Torsional levels of 3-ethylfuran

Let φ be the C(also bonded to H and O)–C–C–C dihedral angle of 3-ethylfuran (SMILES CCc1ccoc1). In cm⁻¹, on 2π-periodic functions,

H = −F d²/dφ² + V, F = 1.06, V = 224 − 24 cos φ + 72 cos 2φ − 194 cos 3φ − 15 cos 4φ + 2 cos 5φ.

V was fitted to MP2/def2-TZVP energies along a relaxed scan (rms error 3 cm⁻¹), and F to the inverse reduced moment of inertia; the rounded numbers define H. Let E₀ < E₁ < … be the levels whose states are even in φ. Bound the ground level E₀ and the spacings above it, and find what they prove about the shape of 3-ethylfuran. All claims are about this model, not about experiment.

Bounds, including derived ones, the tabulated min U and any figure marked "at least" or "at most", are rounded outwards (lower ones down, upper ones up). Percentages come from the printed numbers.

Between 0° and 180°, V peaks at 55° (384.7) and 180° (497.0). The well at 0° has V = 65.000 and V″ = 1672.00, so its harmonic quantum is √(2·1.06·1672.00) = 59.537 and its harmonic ground level 94.769. The well at 114° has V = 0.864 and V″ = 1860.60, so its harmonic quantum is √(2·1.06·1860.60) = 62.805 and its harmonic ground level 32.267.

For any S(φ), Barta's inequality with exp S gives E₀ ≥ min U, where U = V − 1.06(S″ + S′²). A cosine series S makes U a polynomial in cos φ, whose minimum is checked by Sturm's theorem.

S = −8.9 cos φ − 5.45 cos 2φ gives U ≈ 119.0 − 136.3 cos φ + 90.9 cos 2φ − 91.2 cos 3φ + 48.0 cos 4φ + 2.0 cos 5φ, with the minima 20.5 at 28° and 20.2 at 115°.

S = −4.047 cos φ − 3.845 cos 2φ + 1.954 cos 3φ gives a U with the minima 63 at 0°, 30.877 at 105° and 30.884 at 120°.

S = −7.669 cos φ − 6.3618 cos 2φ + 0.944 cos 3φ − 0.3424 cos 4φ gives a U with the minima 31.155 at 15°, 31.154 at 106° and 31.154 at 121°.

cosines in S | best min U found | distance to the upper bound 31.670536, relative to the zero-point energy 30.8 | time
1 | 0.8 | 100% | 60 ms
2 | 20.1 | 38% | 100 ms
3 | 30.87 | 2.6% | 100 ms
4 | 31.15 | 1.7% | 200 ms
6 | 31.624 | 0.15% | 300 ms
8 | 31.6644 | 0.020% | 500 ms
12 | 31.67028 | 0.00083% | 1.1 s

Excited levels need another argument. Keep cos mφ for m ≤ M. Within the omitted waves H ≥ 1.06m², and only the first 5 of them couple back, so a finite matrix bounds every level from below. That floor passes E₂ only from m ≈ √(94.07/1.06) = 9.4. The upper ends are Ritz values, and the results after this table use M = 32. Rows that would repeat the one above are left out.

M | E₀ | E₂ | time
4 | [−45, 77] | [5, 200] | 6 ms
8 | [17, 36] | [63, 121] | 8 ms
12 | [30.9, 32.1] | [93.60, 94.52] | 10 ms
16 | [31.665, 31.678] | [94.0648, 94.0747] | 10 ms
20 | [31.67048, 31.67065] | [94.069857, 94.069934] | 20 ms
24 | [31.670535, 31.670537] | [94.069885, 94.069886] | 20 ms
28 | [31.670535, 31.670536] | [94.069885, 94.069886] | 30 ms

In this table Barta's bound with 4 cosines is passed at M = 16. The lowest harmonic level, 32.267, is too high by at least 0.59.

With E₁ in [92.0386, 92.0387], the spacing E₁ − E₀ is 60.368 to 60.369. The same truncation works in the other sector, where the bounds are subtracted before rounding. Among sin mφ, the lowest level is at most 5×10⁻¹⁰ above E₀. E₀ is about 353.0 below the lowest peak, at 55°.

Which levels belong to the well at 0°? A Ritz vector's residual, over the certified distance to the neighbouring levels, bounds the error in any probability (Davis–Kahan), here by 0.0002. The weights from 0° to 55°, with its symmetric images, are:

level | energy | weight
E₀ | [31.670535, 31.670536] | ≤ 0.001
E₁ | [92.0386, 92.0387] | ≤ 0.001
E₂ | [94.069885, 94.069886] | ≥ 0.999

So E₂ is the first of these levels to lie mostly in that range, and it is below the well's rim, 384.7. That conformer of 3-ethylfuran is 62.399 to 62.400 cm⁻¹ above the ground level. Against the well at 114°, the minima alone would say 64.14, and the harmonic levels 62.50.

Gaps and ratios use the printed bounds unless stated. Intermediate decimals and uncertified values are each rounded from full precision, but the harmonic levels and the differences between wells use the printed ones.